An infinite flat honeycomb sheet of CaSe, with a cell of 8.6 bohr and model ions

The sheet has two axes of 8.6 bohr at 120°, and each cell holds Ca at (1/3, 2/3, 0) and Se at (2/3, 1/3, 0), given as two fractions of those axes and a height z in bohr. The atoms are clamped model ions, with Z = 2, r_c = 1.75 for Ca, and Z = 6, r_c = 0.85 for Se. They repel as point charges, and attract an electron by −Z[erf(2r/r_c + 2) + erf(2r/r_c − 2)]/2r. Electrons, N = 8 per cell, move in all of three-dimensional space with kinetic energy p²/2 and repulsion 1/r (atomic units). Bound the ground-state energy per cell, e, in the limit of large periodic supercells.

Bounds are rounded outwards (lower ones down, upper ones up). Gaps and percentages come from the printed numbers.

From below. Replace the repulsion by erf(r/s)/r with s = 1.6, which is smaller and has a positive Fourier transform. Its energy then lies above its tangent at any reference charge (Onsager). Neutralize each ion by Gaussian clouds ∝ exp(−r²/w²), with the charges Ca 1.1 (w = 3.3) + 0.9 (w = 3.4); Se 6 (w = 1.6). The electrons become independent, and a cloud of charge q adds q erf(r/√(w² + s²))/r to its ion's potential, which makes it short-ranged:

r | 0.5 | 1 | 2 | 3 | 4
Ca | 0.52 | 0.37 | −0.10 | −0.15 | −0.063
Se | 1.5 | −1.3 | −0.63 | −0.12 | −0.019

The constants per cell are −N/(s√π) = −2.821 for the electrons' self-energy, −7.781 for the clouds', and 0.618 from the leftover repulsions Σqq′ erfc(d/√(w² + w′² + s²))/d between sites at distance d. They come from these pairs, at unrounded d:

pair | d | number per cell | energy
Ca–Se | 4.965 | 3 | 0.595
Ca–Ca | 8.600 | 3 | 0.021
Ca–Se | 9.930 | 3 | 0.002
others | – | – | 0.0002

Neumann walls can only lower the levels, so cut space at a centred slab of thickness 10. Outside it the potential exceeds −0.026, so nothing there lies below the Fermi level, −0.141. Each screened ion's potential is negative from the walls on, so adding its mirror images lowers the potential inside and makes it periodic. Those bands are certified with 1986 cosine and plane waves, where a Schur complement for the others costs 0.0031, and on 100 k-points, where concavity in k costs 0.0095. With both allowances they sum to at least −2.163, and the occupied ones, with all but the farthest waves' part of that complement, are:

band | parity | near k = 0 | sampled range | electrons | energy
1 | even in z | −0.582 | −0.582 to −0.578 | 2 | −1.158
2 | even in z | −0.153 | −0.198 to −0.153 | 2 | −0.371
3 | even in z | −0.153 | −0.181 to −0.153 | 2 | −0.329
4 | odd in z | −0.160 | −0.160 to −0.141 | 2 | −0.295
The energies total −2.153. Concavity, the farthest waves and rounding take off another 0.010.

From above. Take Bloch orbitals that vanish on the walls (1823 waves, periodic parts frozen around each of 25 k-points). Confining the electric field to the slab can only raise its energy (Thomson), which bounds the electrostatics by an Ewald sum over mirror images, whose cores only repel. The freezing damps exchange at separation r by no more than a factor 1 − (r/20)², and what lies beyond is negative and dropped.

trial state | kinetic | ions and Hartree ≤ | exchange ≤ | e ≤ | time
unpolarized | 3.524 | −11.161 | −2.265 | −9.90 | 6 s

The lower bound depends on the clouds as follows, each with its own s. The sums list the three constants in the order above, and gaps are relative to the trial state's exchange energy.

clouds | s | constants + bands | e ≥ | gap to −9.90, over 2.265 | time
points (w = 0) | 2.4 | −1.881 − 9.403 + 0.025 − 2.132 | −13.40 | 155% | 4 s
Ca 2 (w = 3.4); Se 6 (w = 1.6) | 1.6 | −2.821 − 7.774 + 0.646 − 2.197 | −12.15 | 99% | 4 s
Ca 1.1 (w = 3.3) + 0.9 (w = 3.4); Se 6 (w = 1.6) | 1.6 | −2.821 − 7.781 + 0.618 − 2.163 | −12.15 | 99% | 4 s

At fixed clouds, s trades two losses, measured here in the best trial state: the dropped repulsion erfc(r/s)/r, mirror images included, and the energy of the density's fluctuations about its mean.

s | dropped repulsion | fluctuations | constants + bands | e ≥
0.72 | 0.199 | 4.18 | −6.269 − 9.025 + 0.473 − 0.466 | −15.29
1.1 | 0.463 | 2.18 | −4.103 − 8.538 + 0.522 − 0.811 | −12.93
1.6 | 0.956 | 1.14 | −2.821 − 7.781 + 0.618 − 2.163 | −12.15
2 | 1.43 | 0.745 | −2.257 − 7.165 + 0.722 − 3.693 | −12.40
2.4 | 1.95 | 0.517 | −1.881 − 6.583 + 0.850 − 5.303 | −12.92

The walls can also be moved in. The spreads are the electrons' uncertified rms z.

slab | potential outside ≥ | e ≥ (Neumann) | spread | e ≤ (Dirichlet) | spread
6 | −0.30 | −13.00 | some at the floor | −9.43 | 1.13
8 | −0.086 | −12.21 | 1.44 | −9.82 | 1.31
10 | −0.026 | −12.15 | 1.42 | −9.90 | 1.41

So −12.15 ≤ e ≤ −9.90, a gap of 0.281 per electron. Per cell it is 99% of the trial exchange energy and 23% of the upper bound's size. Narrowing the slab to 6 costs 0.85 below and 0.47 above, and there the proved floor outside, which is not sharp, limits the Fermi level. At s = 1.6 the two losses make up 42.5% and 50.7% of the gap, and the band sum's allowances 0.6%, which leaves 6.2% for the rest.